Rydberg blockade on a king's graph with vacancies (38 atoms), at detuning Δ = 1

38 atoms sit on a square grid of spacing 1 (dots are empty):
  .  1  2  3  4  5  6
  7  8  9  . 10 11 12
 13 14 15 16  .  . 17
 18 19  .  . 20 21 22
 23 24 25 26 27 28  .
  . 29  .  . 30 31 32
 33 34 35 36 37 38  .
A radius of 1.6 blockades 89 pairs. No such pair may be doubly excited. In units of half the Rabi frequency, H = −Σ σˣᵢ − Δk on the allowed configurations, where k counts excited atoms and Δ = 1. Bound the lowest energy E₀.

Bounds, including those on Hψ/ψ, ⟨k⟩ and the cliques' levels, are rounded outwards (lower ones down, upper ones up). Widths come from the printed bounds.

Keeping the blockade only inside the cliques {1,2,9}, {3,4,10}, {5,6,11,12}, {7,8,13,14}, {15,16}, {17,22}, {18,19,23,24}, {20,21,27,28}, {25,26}, {29,33,34}, {30,31,37,38}, {32}, {35,36} enlarges the space, which can only lower the energy. Each clique is then a superatom whose drive grows as √size, with lowest level −(1 + √(1 + 4×4))/2 > −2.562, −(1 + √(1 + 4×3))/2 > −2.303, −(1 + √(1 + 4×2))/2 = −2 and −(1 + √(1 + 4×1))/2 > −1.619, so E₀ ≥ −5×2.562 − 3×2.303 − 4×2 − 1.619 = −29.338. Keeping it inside the larger parts {1…19} and {20…38}, with 1424 and 2302 states, certified diagonalization gives E₀ ≥ −12.473 − 13.866 = −26.339.

Off-diagonal elements are ≤ 0, so E₀ ≥ min Hψ/ψ for any ψ > 0 (Barta). The N(k) configurations with k excitations leave at most F(k) atoms free to be excited. Take ψ = 0.77ᵏ. Then Hψ/ψ (last column) is lowest for an excited set that leaves the most free:
k | N | F | −k/0.77 − k − 0.77F ≥
0 | 1 | 38 | −29.26
1 | 38 | 35 | −29.25
2 | 614 | 33 | −30.01
3 | 5537 | 29 | −29.23
4 | 30,811 | 27 | −29.99
5 | 110,711 | 24 | −29.98
6 | 261,979 | 21 | −29.97
7 | 409,805 | 18 | −29.96
8 | 419,786 | 16 | −30.71
9 | 274,717 | 12 | −29.93
10 | 109,702 | 9 | −29.92
11 | 24,772 | 7 | −30.68
12 | 2807 | 4 | −30.67
13 | 120 | 0 | −29.89
So this ψ gives E₀ ≥ −30.71. From above, ψ = 0.8ᵏ weights the rows by N×0.64ᵏ ≈ 1, 24.3, 251, 1451, 5169, 11,888, 18,003, 18,023, 11,816, 4949, 1265, 183, 13.3, 0.363. The unrounded weights give ⟨k⟩ ≥ 6.477, so E₀ ≤ −(1 + 2/0.8)⟨k⟩ ≤ −22.66.

Now let ψ be any function of k. Barta gives E₀ ≥ −30.19 if every ratio r(k) = ψ(k+1)/ψ(k) has F(k)r(k) ≤ 30.19 − k − k/r(k−1). Rounding each down:
  r(0) = 30.19/38 → 0.794
  r(1) = (30.19 − 1 − 1/0.794)/35 → 0.798
  r(2) = (30.19 − 2 − 2/0.798)/33 → 0.778
  r(3) = (30.19 − 3 − 3/0.778)/29 → 0.804
  r(4) = (30.19 − 4 − 4/0.804)/27 → 0.785
  r(5) = (30.19 − 5 − 5/0.785)/24 → 0.784
  r(6) = (30.19 − 6 − 6/0.784)/21 → 0.787
  r(7) = (30.19 − 7 − 7/0.787)/18 → 0.794
  r(8) = (30.19 − 8 − 8/0.794)/16 → 0.757
  r(9) = (30.19 − 9 − 9/0.757)/12 → 0.775
  r(10) = (30.19 − 10 − 10/0.775)/9 → 0.809
  r(11) = (30.19 − 11 − 11/0.809)/7 → 0.798
  r(12) = (30.19 − 12 − 12/0.798)/4 → 0.788
and finally 30.19 − 13 − 13/0.788 ≈ 0.69 ≥ 0. This is a tridiagonal eigenproblem with squared off-diagonals (k+1)F(k) = 38, 70, 99, 116, 135, 144, 147, 144, 144, 120, 99, 84, 52. Rayleigh's upper bound replaces F(k) by its mean (k+1)N(k+1)/N(k), giving 38, 64.6, 81.2, 89.0, 89.8, 85.2, 76.6, 65.6, 53.0, 39.9, 27.3, 16.3, 7.22.

Barta's and Rayleigh's bounds, each optimized separately, with parameters counted after symmetry and widths relative to the 9.73 that driving provably gains below −13:
  ψ(k), from the two tridiagonal eigenvalues (13 parameters): [−30.19, −22.73], 77%
The larger parts do better from below, and narrow that to [−26.339, −22.73], 37%.

Elsewhere ψ(k) gives [−8.26, −7.48] at Δ = −4, [−22.60, −17.30] at Δ = 0, [−39.46, −30.75] at Δ = 2 and [−262.54, −260.36] at Δ = 20. For large Δ the ends approach −13Δ − 52/Δ and −13Δ − 7.22/Δ.